H₅⁴⁺ as a twisted bow tie: a two-sided bound from Temple's inequality, with the next level bounded by Sturmians

An electron moves around these fixed nuclei, with positions (x, y, z) in bohr:
  1: charge 1 at (0, 0, 0)
  2: charge 1 at (0.8, 0, 1.74)
  3: charge 1 at (−0.8, 0, 1.74)
  4: charge 1 at (0, 0.8, −1.74)
  5: charge 1 at (0, −0.8, −1.74)
E is the ground-state energy. In atomic units, without the constant repulsion between the nuclei, H = −∇²/2 + V, where V is the sum over the nuclei of −(charge)/(distance from the nucleus). Write Δ for ∇².
A variational calculation with many Gaussians gives E ≈ −2.6290 (computed). It guides the search, but the proof does not rely on it. The task is to bound E from both sides, without a basis set. Proved bounds are rounded outwards at each step, and the window comes from the printed bounds.

Let E₁ be the next level among states that are even in x and y, as the lowest one is. On these states (H − E)(H − E₁) ≥ 0, as no level lies between. For a trial state with mean ⟨H⟩ < E₁ and variance σ² = ⟨H²⟩ − ⟨H⟩², that gives
  ⟨H⟩ − σ²/(E₁ − ⟨H⟩) ≤ E ≤ ⟨H⟩ (Temple's inequality).
E₁ may be replaced by a proved lower bound that is still above ⟨H⟩, but not by a variational estimate, which is too high. So first bound E₁ from below.

Let T = (k² − ∇²)/2. By the Birman–Schwinger principle, H has as many levels below −k²/2 as −kT⁻¹V has eigenvalues above k. For one nucleus of charge Z, that operator's eigenvalues are Z/n, and its eigenfunctions are the Sturmians of shell n, which are hydrogen-like orbitals that all have the exponent k. Keep the shells n ≤ N on each nucleus, and raise its other eigenvalues to Z/(N + 1). In the inner product ⟨f|T|g⟩, that gives
  −kT⁻¹V ≤ C + F,
where the number C is the sum of Z/(N + 1) over the nuclei, and F is the sum of Z(1/n − 1/(N + 1)) times the projection on each shell that is kept. F has finite rank, so its eigenvalues are those of a small matrix of the Sturmians' overlaps. These are polynomials times exponentials, such as (1 + kR) exp(−kR) for two 1s Sturmians a distance R apart. If C plus F's second largest eigenvalue on these states is at most k, then E₁ ≥ −k²/2. Each step tries one more shell on each group of nuclei, up to N = 3, and keeps the best if it gains enough. Here are the smallest such k, rounded up, as shells are added, where N is listed for the groups of nuclei {1} and {2, 3, 4, 5}:
  N | size of the matrix | C | k | F's two largest eigenvalues | −k²/2, rounded down
  1, 1 | 3 | 2.500 | 3.03 | 0.535, 0.523 | −4.591
  2, 1 | 5 | 2.333 | 2.87 | 0.673, 0.535 | −4.119
  1, 2 | 9 | 1.833 | 2.58 | 0.760, 0.739 | −3.329 (kept)
  2, 2 | 11 | 1.667 | 2.45 | 0.837, 0.774 | −3.002
  1, 3 | 21 | 1.500 | 2.4 | 0.944, 0.890 | −2.880 (kept)
  2, 3 | 23 | 1.333 | 2.28 | 1.063, 0.940 | −2.600 (kept)
  3, 3 | 27 | 1.250 | 2.25 | 1.148, 0.995 | −2.532 (kept)
At k = 2.25, the condition was verified in interval arithmetic, which proves E₁ ≥ −2.532.

Terms that are alike share a coefficient, and are written as sums:
  Σ is over all the nuclei
  Σ_A is over nucleus 1
  Σ_B is over nuclei 2, 3, 4 and 5
  Σ_K is over the pairs (2, 3) and (4, 5), 1.6 apart
  Σ_L is over the pairs (1, 2), (1, 3), (1, 4) and (1, 5), 1.9 apart
  Σ_T is over the triples (1, 2, 3) and (1, 4, 5)
Inside a sum, a, b and d are the electron's distances from the first, second and third nucleus. So |∇a| = 1 and Δa = 2/a, and c = ∇a·∇b is the cosine of the angle between the directions to the two nuclei. Also r² = x² + y² + z².

Now take ψ = P, with P a combination of Slater-like functions, so that Hψ = VP − ΔP/2. The variance is the mean square of Hψ/ψ − ⟨H⟩, the deviation of the local energy. The tables of regions show where that is large, but do not steer the search. Each round scans a fixed list of functions, with exponents and constants sized from the variational calculation, skipping any that are nearly combinations of those in use. Of the candidates that do not raise ⟨H⟩ too far, it keeps the one that gives the least σ². The others shown are sampled afterwards, favouring a low σ² or ⟨H⟩ but leaving out near-ties with the one kept. These rounds are only computed, and the last state is then treated rigorously.

Using the computed E, draw an exponent at random near 0.9√(−2E), and round it. Start with equal orbitals on all the nuclei, P = Σ(exp(−2a)).
Then ⟨H⟩ ≈ −2.346 and σ² ≈ 2.4. As ⟨H⟩ is above −2.532, this gives no lower bound yet.

Round 1. The variance comes from these regions:
  region | probability | share of σ² | mean deviation there
  within 0.5 of nucleus 1 | 5% | 14% | 1.0
  within 0.5 of nucleus 2, 3, 4 or 5 | 21% | 72% | 1.6
  in between | 73% | 14% | −0.5
  over 2 from every nucleus | 1% | under 0.5% | −0.44
Some of the candidates have these Laplacians:
  f = Σ_B(a² exp(−2a)), Δf = Σ_B((6 − 12a + 4a²) exp(−2a)).
  f = Σ_L(exp(−a − b)), Δf = Σ_L((−2/a − 2/b + 2 + 2c) exp(−a − b)).
  f = Σ_K((a + b)² exp(−a − b)), Δf = Σ_K((4(a + b)/a − 2(a + b)²/a + 4(a + b)/b − 2(a + b)²/b + 4(1 + c) − 8(1 + c)(a + b) + 2(1 + c)(a + b)²) exp(−a − b)).
  f = exp(−3√(1 + r²)), Δf = (9r²/(1 + r²) + 3r²/((1 + r²)√(1 + r²)) − 9/√(1 + r²)) exp(−3√(1 + r²)).
  f = Σ_L((b − a) exp(−2b)), Δf = Σ_L((−2/a + 2/b − 8 + 4a/b − 4a + 4b + 4c) exp(−2b)).
With the coefficients that minimize σ² for each of the 84 candidates, the results include:
  function | its coefficient | ⟨H⟩ | σ²
  Σ_B(a² exp(−2a)) | 1.4 | −2.389 | 0.361
  Σ_L(exp(−a − b)) | 20 | −2.618 | 0.0338
  Σ_T((a + b + d) exp(−0.67a − 0.67b − 0.67d)) | 3.1 | −2.586 | 0.0587
  Σ_K((a + b)² exp(−a − b)) | 0.85 | −2.401 | 0.286
  exp(−3√(1 + r²)) | 47 | −2.441 | 0.851
  Σ_L((b − a) exp(−2b)) | 0.33 | −2.574 | 0.691
Keep Σ_L(exp(−a − b)). Rounded, P = Σ(exp(−2a)) + 20 Σ_L(exp(−a − b)).
Then ⟨H⟩ ≈ −2.618 and σ² ≈ 0.034. Temple's correction is about 0.034/0.086 ≈ 0.40.

Round 2. The variance comes from these regions:
  region | probability | share of σ² | mean deviation there
  within 0.5 of nucleus 1 | 10% | 13% | 0.13
  within 0.5 of nucleus 2, 3, 4 or 5 | 6% | 10% | −0.01
  in between | 83% | 76% | −0.01
  over 2 from every nucleus | 1% | 1% | −0.11
Some of the candidates have these Laplacians:
  f = Σ_K((a + b) exp(−a − b)), Δf = Σ_K((2/a + 2/b − 8 − 2a/b − 2b/a + 2a + 2b − 4c + 2ac + 2bc) exp(−a − b)).
  f = Σ_L(exp(−a − b)/(a + b)), Δf = Σ_L((−2/(a(a + b)) − 2/(b(a + b)) + 2(1 + c)/(a + b) − 2/(a(a + b)²) − 2/(b(a + b)²) + 4(1 + c)/(a + b)² + 4(1 + c)/(a + b)³) exp(−a − b)).
  f = Σ_L(exp(−1.5a − 1.5b)), Δf = Σ_L((−3/a − 3/b + 4.5 + 4.5c) exp(−1.5a − 1.5b)).
  f = Σ_L((a² − b²) exp(−6a)), Δf = Σ_L((−36a + 12b²/a + 36a² − 36b² + 24bc) exp(−6a)).
With the coefficients that minimize σ² for each of the 83 candidates, the results include:
  function | its coefficient | ⟨H⟩ | σ²
  Σ_K((a + b) exp(−a − b)) | 2.1 | −2.6237 | 0.0194
  Σ_L(exp(−a − b)/(a + b)) | −8.5 | −2.6266 | 0.00851
  exp(−3√(1 + r²)) | 10 | −2.6167 | 0.0325
  Σ_K((a + b)² exp(−a − b)) | 0.39 | −2.6231 | 0.0259
  Σ_L(exp(−1.5a − 1.5b)) | −11 | −2.6268 | 0.00754
  Σ_L((a² − b²) exp(−6a)) | 0.017 | −2.6188 | 0.0314
Keep Σ_L(exp(−1.5a − 1.5b)). Rounded, P = Σ(exp(−2a)) + 14 Σ_L(exp(−a − b)) − 10 Σ_L(exp(−1.5a − 1.5b)).
Then ⟨H⟩ ≈ −2.627 and σ² ≈ 0.0077. Temple's correction is about 0.0077/0.095 ≈ 0.081.

Round 3. The variance comes from these regions:
  region | probability | share of σ² | mean deviation there
  within 0.5 of nucleus 1 | 8% | 6% | −0.03
  within 0.5 of nucleus 2, 3, 4 or 5 | 6% | 22% | within ±0.005
  in between | 84% | 72% | within ±0.005
  over 2 from every nucleus | 2% | under 0.5% | −0.016
Some of the candidates have these Laplacians:
  f = r² exp(−2√(1 + r²)), Δf = (6 + 4r⁴/(1 + r²) + 2r⁴/((1 + r²)√(1 + r²)) − 14r²/√(1 + r²)) exp(−2√(1 + r²)).
  f = Σ_K((a² − b²) exp(−3a) + (b² − a²) exp(−3b)), Δf = Σ_K((−18a + 6b²/a + 9a² − 9b² + 12bc) exp(−3a) + (6a²/b − 18b − 9a² + 12ac + 9b²) exp(−3b)).
  f = Σ_K((a − b) exp(−2a) + (b − a) exp(−2b)), Δf = Σ_K((2/a − 2/b − 8 + 4b/a + 4a − 4b + 4c) exp(−2a) + (−2/a + 2/b − 8 + 4a/b − 4a + 4b + 4c) exp(−2b)).
  f = Σ_L(exp(−2a)/(3 + b)), Δf = Σ_L((−4/(a(3 + b)) + 4/(3 + b) − 2/(b(3 + b)²) + 4c/(3 + b)² + 2/(3 + b)³) exp(−2a)).
  f = Σ_K(b exp(−2a) + a exp(−2b)), Δf = Σ_K((2/b − 4b/a + 4b − 4c) exp(−2a) + (2/a − 4a/b + 4a − 4c) exp(−2b)).
  f = Σ_A(a² exp(−6a)), Δf = Σ_A((6 − 36a + 36a²) exp(−6a)).
With the coefficients that minimize σ² for each of the 81 candidates, the results include:
  function | its coefficient | ⟨H⟩ | σ²
  r² exp(−2√(1 + r²)) | no gain (meaning under about 1%)
  Σ_K((a² − b²) exp(−3a) + (b² − a²) exp(−3b)) | 0.090 | −2.62820 | 0.00290
  Σ_K((a − b) exp(−2a) + (b − a) exp(−2b)) | 0.19 | −2.62856 | 0.00169
  Σ_L(exp(−2a)/(3 + b)) | 0.63 | −2.62661 | 0.00582
  Σ_K(b exp(−2a) + a exp(−2b)) | −0.24 | −2.62784 | 0.00204
  Σ_A(a² exp(−6a)) | −2.0 | −2.62685 | 0.00724
Keep Σ_K((a − b) exp(−2a) + (b − a) exp(−2b)). Rounded, P = Σ(exp(−2a)) + 8 Σ_L(exp(−a − b)) − 7.3 Σ_L(exp(−1.5a − 1.5b)) + 0.19 Σ_K((a − b) exp(−2a) + (b − a) exp(−2b)).
Then ⟨H⟩ ≈ −2.629 and σ² ≈ 0.0017. Temple's correction is about 0.0017/0.097 ≈ 0.018.

Round 4. The variance comes from these regions:
  region | probability | share of σ² | mean deviation there
  within 0.5 of nucleus 1 | 8% | 10% | 0.010
  within 0.5 of nucleus 2, 3, 4 or 5 | 6% | 15% | −0.01
  in between | 84% | 74% | within ±0.0005
  over 2 from every nucleus | 2% | 1% | within ±0.0005
Some of the candidates have these Laplacians:
  f = Σ_K(exp(−2a − b) + exp(−a − 2b)), Δf = Σ_K((−4/a − 2/b + 5 + 4c) exp(−2a − b) + (−2/a − 4/b + 5 + 4c) exp(−a − 2b)).
  f = Σ_A(a exp(−2a)), Δf = Σ_A((2/a − 8 + 4a) exp(−2a)).
  f = Σ_L((b² − a²) exp(−6b)), Δf = Σ_L((12a²/b − 36b − 36a² + 24ac + 36b²) exp(−6b)).
  f = Σ_K(exp(−1.5a − 1.5b)), Δf = Σ_K((−3/a − 3/b + 4.5 + 4.5c) exp(−1.5a − 1.5b)).
  f = Σ_A(a² exp(−2a)), Δf = Σ_A((6 − 12a + 4a²) exp(−2a)).
With the coefficients that minimize σ² for each of the 80 candidates, the results include:
  function | its coefficient | ⟨H⟩ | σ²
  Σ_T((a + b + d) exp(−0.67a − 0.67b − 0.67d)) | no gain
  Σ_K(exp(−2a − b) + exp(−a − 2b)) | 0.41 | −2.62875 | 9.94×10⁻⁴
  Σ_A(a exp(−2a)) | 0.36 | −2.62877 | 9.86×10⁻⁴
  Σ_L((b² − a²) exp(−6b)) | −0.0053 | −2.62861 | 0.00157
  Σ_K(exp(−1.5a − 1.5b)) | 0.91 | −2.62874 | 9.63×10⁻⁴
  Σ_A(a² exp(−2a)) | no gain
Keep Σ_K(exp(−1.5a − 1.5b)). Rounded, P = Σ(exp(−2a)) + 9 Σ_L(exp(−a − b)) − 7.8 Σ_L(exp(−1.5a − 1.5b)) + 0.18 Σ_K((a − b) exp(−2a) + (b − a) exp(−2b)) + 0.9 Σ_K(exp(−1.5a − 1.5b)).
Then ⟨H⟩ ≈ −2.6287 and σ² ≈ 9.7×10⁻⁴. Temple's correction is about 9.7×10⁻⁴/0.097 ≈ 0.010.

Round 5. The variance comes from these regions:
  region | probability | share of σ² | mean deviation there
  within 0.5 of nucleus 1 | 8% | 2% | −0.010
  within 0.5 of nucleus 2, 3, 4 or 5 | 6% | 17% | 0.008
  in between | 84% | 79% | within ±0.0005
  over 2 from every nucleus | 2% | 2% | −0.007
Some of the candidates have these Laplacians:
  f = Σ_A(exp(−2a)/(1 + a)), Δf = Σ_A((−4/(a(1 + a)) + 4/(1 + a) − 2/(a(1 + a)²) + 4/(1 + a)² + 2/(1 + a)³) exp(−2a)).
  f = z² exp(−3√(3 + r²)), Δf = (2 + 9r²z²/(3 + r²) + 3r²z²/((3 + r²)√(3 + r²)) − 21z²/√(3 + r²)) exp(−3√(3 + r²)).
With the coefficients that minimize σ² for each of the 79 candidates, the results include:
  function | its coefficient | ⟨H⟩ | σ²
  Σ_L((b − a) exp(−2b)) | −0.041 | −2.62878 | 9.31×10⁻⁴
  Σ_A(exp(−2a)/(1 + a)) | −0.055 | −2.62875 | 9.39×10⁻⁴
  Σ_A(a exp(−2a)) | 0.23 | −2.62880 | 8.34×10⁻⁴
  Σ_K((a² − b²) exp(−3a) + (b² − a²) exp(−3b)) | −0.049 | −2.62880 | 8.00×10⁻⁴
  z² exp(−3√(3 + r²)) | −12 | −2.62875 | 8.51×10⁻⁴
Keep Σ_K((a² − b²) exp(−3a) + (b² − a²) exp(−3b)). Rounded, P = Σ(exp(−2a)) + 9 Σ_L(exp(−a − b)) − 7.7 Σ_L(exp(−1.5a − 1.5b)) + 0.27 Σ_K((a − b) exp(−2a) + (b − a) exp(−2b)) + 0.9 Σ_K(exp(−1.5a − 1.5b)) − 0.049 Σ_K((a² − b²) exp(−3a) + (b² − a²) exp(−3b)).
Then ⟨H⟩ ≈ −2.6288 and σ² ≈ 8.2×10⁻⁴. Temple's correction is about 8.2×10⁻⁴/0.097 ≈ 0.0085.
One more round still finds a gain, but only five rounds were planned, so stop here.

For the last state kept, integration with interval arithmetic on boxes, with separate bounds at the nuclei and far away, gives −2.62910 ≤ ⟨H⟩ ≤ −2.62846 and σ² ≤ 8.36×10⁻⁴. Temple's correction is at most 8.36×10⁻⁴/0.0964 ≤ 0.00868, which proves −2.63778 ≤ E ≤ −2.62846, a window of 0.0093.